Casimir bounds for Fe₈ as a sulfide-bridged singly bridged double cubane

All 8 sites are Fe³⁺ (s = 5/2). H = Σ J Sᵢ·Sⱼ over 13 bonds (model values, cm⁻¹):
J = 400 on 1–2, 1–3, 1–4, 2–3, 2–4, 3–4, 5–6, 5–7, 5–8, 6–7, 6–8, 7–8
J = 300 on 4–5
Bound E₀, the lowest of its 1,679,616 energies, by splitting H into solvable pieces.

Bounds are rounded outwards (lower ones down, upper ones up). Gaps, the slack and its shares come from the printed numbers.

If H is a sum of pieces, E₀ is at least the sum of their lowest eigenvalues. S(A) sums the spins on the sites A, so S(A)² = Σ s(s+1) + 2Σ Sᵢ·Sⱼ. Two such spins of sizes a and b, coupled to c (written a ⊗ b → c), have S(A)·S(B) = [c(c+1) − a(a+1) − b(b+1)]/2. Images are under the 72 symmetries generated by (2 3), (7 8), (6 7), (1 2) and (1 6)(2 7)(3 8)(4 5).

Minimizing each bond, E₀ ≥ −12×400×(5/2)×(5/2 + 1) − 300×(5/2)×(5/2 + 1) = −44625. That would need S₄·S(1,2,3,5) = −4×8.75 = −35, below its minimum −27.5.

A star is a site with some of its neighbours. A linear program shares the couplings among stars:
  150 S₄·S(1,2,3,5) ≥ −150×(5/2)×(10 + 1) = −4125; likewise S₅·S(4,6,7,8)
  200 S₁·S(2,3,4) ≥ −200×(5/2)×(15/2 + 1) = −4250; likewise S₂·S(1,3,4), S₃·S(1,2,4), S₆·S(5,7,8), S₇·S(5,6,8) and S₈·S(5,6,7)
  50 S₄·S(1,2,3) ≥ −50×(5/2)×(15/2 + 1) = −1062.5; likewise S₅·S(6,7,8)
Pairs in several pieces get their full J: 2×200 = 400 on 1–2; 200 + 150 + 50 = 400 on 1–4; 2×150 = 300 on 4–5 (and pairs equivalent by symmetry). So E₀ ≥ −2×4125 − 6×4250 − 2×1062.5 = −35875. No weights do better: ⟨Sᵢ·Sⱼ⟩ = −85/12 on 1–2, 1–3, 1–4, 2–3, 2–4, 3–4, 5–6, 5–7, 5–8, 6–7, 6–8, 7–8; −6.25 on 4–5 obeys all such inequalities at this energy. But it makes S(1,2,3,4)² = 35 + 2×(−6×85/12) = −50, below its minimum 0.

Adding triangles and tetrahedra:
  200 S(1,2,3,4)² ≥ 0; likewise S(5,6,7,8)²
  300 S₄·S₅ ≥ −300×(5/2)×(5/2 + 1) = −2625
Subtract the squares' s(s+1) terms, 1600×8.75 = 14000. So E₀ ≥ −2625 − 14000 = −16625. Bicliques such as S(1,2)·S(3,4) gain nothing.

S(A)², S(B)² and S(A)·S(B) commute, so mixed pieces are solvable too, bonded or not:
  150 S₄·S(1,2,3,5) + 35 S(1,2,3,5)² is least at 5/2 ⊗ 5 → 5/2: 150×(−15) + 35×30 = −1200 [2 images]
  250 S₄·S(1,2,3) + 140 S(1,2,3)² is least at 5/2 ⊗ 5/2 → 0: 250×(−8.75) + 140×8.75 = −962.5 [2 images]
  −70 S₄·S(6,7,8) + 25 S(6,7,8)² is least at 5/2 ⊗ 7/2 → 6: −70×8.75 + 25×15.75 = −218.75 [2 images]
Pairs in several pieces get their full J: 280 + 70 + 50 = 400 on 1–2; 250 + 150 = 400 on 1–4; 70 − 70 = 0 on 1–5; 2×150 = 300 on 4–5 (and pairs equivalent by symmetry). Subtract the squares' s(s+1) terms, 1270×8.75 = 11112.5. So E₀ ≥ −2×1200 − 2×962.5 − 2×218.75 − 11112.5 = −15875.

Any state's mean energy bounds E₀ from above. A collinear state with 2, 3, 5, 6 down frustrates 1–4, 2–3, 5–6, 7–8 and gives −8×2500 − 1875 + 4×2500 = −11875. In a coupled state Sᵢ acts as gᵢS(A) (projection theorem), with g = 1 at first. Joining A to B adds the energy K times the product S(A)·S(B), where K = Σ J gᵢgⱼ over the bonds between them:
  Align S(3,5) to 5: g = 1/2.
  Align S(4,7) to 5: g = 1/2.
  S₁ with S₂, 5/2 ⊗ 5/2 → 0: product (0 − 8.75 − 8.75)/2 = −8.75, K = 400, energy −3500.
  S₆ with S₈, 5/2 ⊗ 5/2 → 0: product (0 − 8.75 − 8.75)/2 = −8.75, K = 400, energy −3500.
  S(3,5) with S(4,7), 5 ⊗ 5 → 0: product (0 − 30 − 30)/2 = −30, K = 2×400×(1/2)×(1/2) + 300×(1/2)×(1/2) = 275, energy −8250.
So E₀ ≤ −2×3500 − 8250 = −15250, with S = 0.

method | certified E₀ | relative gap to −15434
13 bonds | ≥ −44625 | 189%
+ 46 stars | ≥ −35875 | 132%
+ 10 triangles and tetrahedra | ≥ −16625 | 7.7%
+ 6 bicliques | ≥ −16625 | 7.7%
6 pieces as above | ≥ −15875 | 2.9%
SDP, ⟨O†O⟩ ≥ 0 for O linear in the spins (5 moments, <0.1 s) | ≥ −16626 | 7.7%
SDP, O quadratic (37 moments, <0.1 s) | ≥ −15486 | 0.34%
collinear | ≤ −11875 | 23%
coupled | ≤ −15250 | 1.2%
matrix-product state (18 multiplets kept, S = 0, 1 s) | ≤ −15434 | 0

Uncertified ⟨Sᵢ·Sⱼ⟩, averaged over images, in the matrix-product state (coupled state in brackets): −2.92 (−2.92) on 1–2, −2.70 (−2.50) on 1–4, −6.53 (−7.50) on 4–5. The last split's slack, −15434 + 15875 = 441, divides among its pieces by how far their means in that state (from unrounded correlations) exceed their minima:
piece | mean | minimum | share with images
250 S₄·S(1,2,3) + 140 S(1,2,3)² | −799 | −962.5 | 74%
150 S₄·S(1,2,3,5) + 35 S(1,2,3,5)² | −1170 | −1200 | 14%
−70 S₄·S(6,7,8) + 25 S(6,7,8)² | −192 | −218.75 | 12%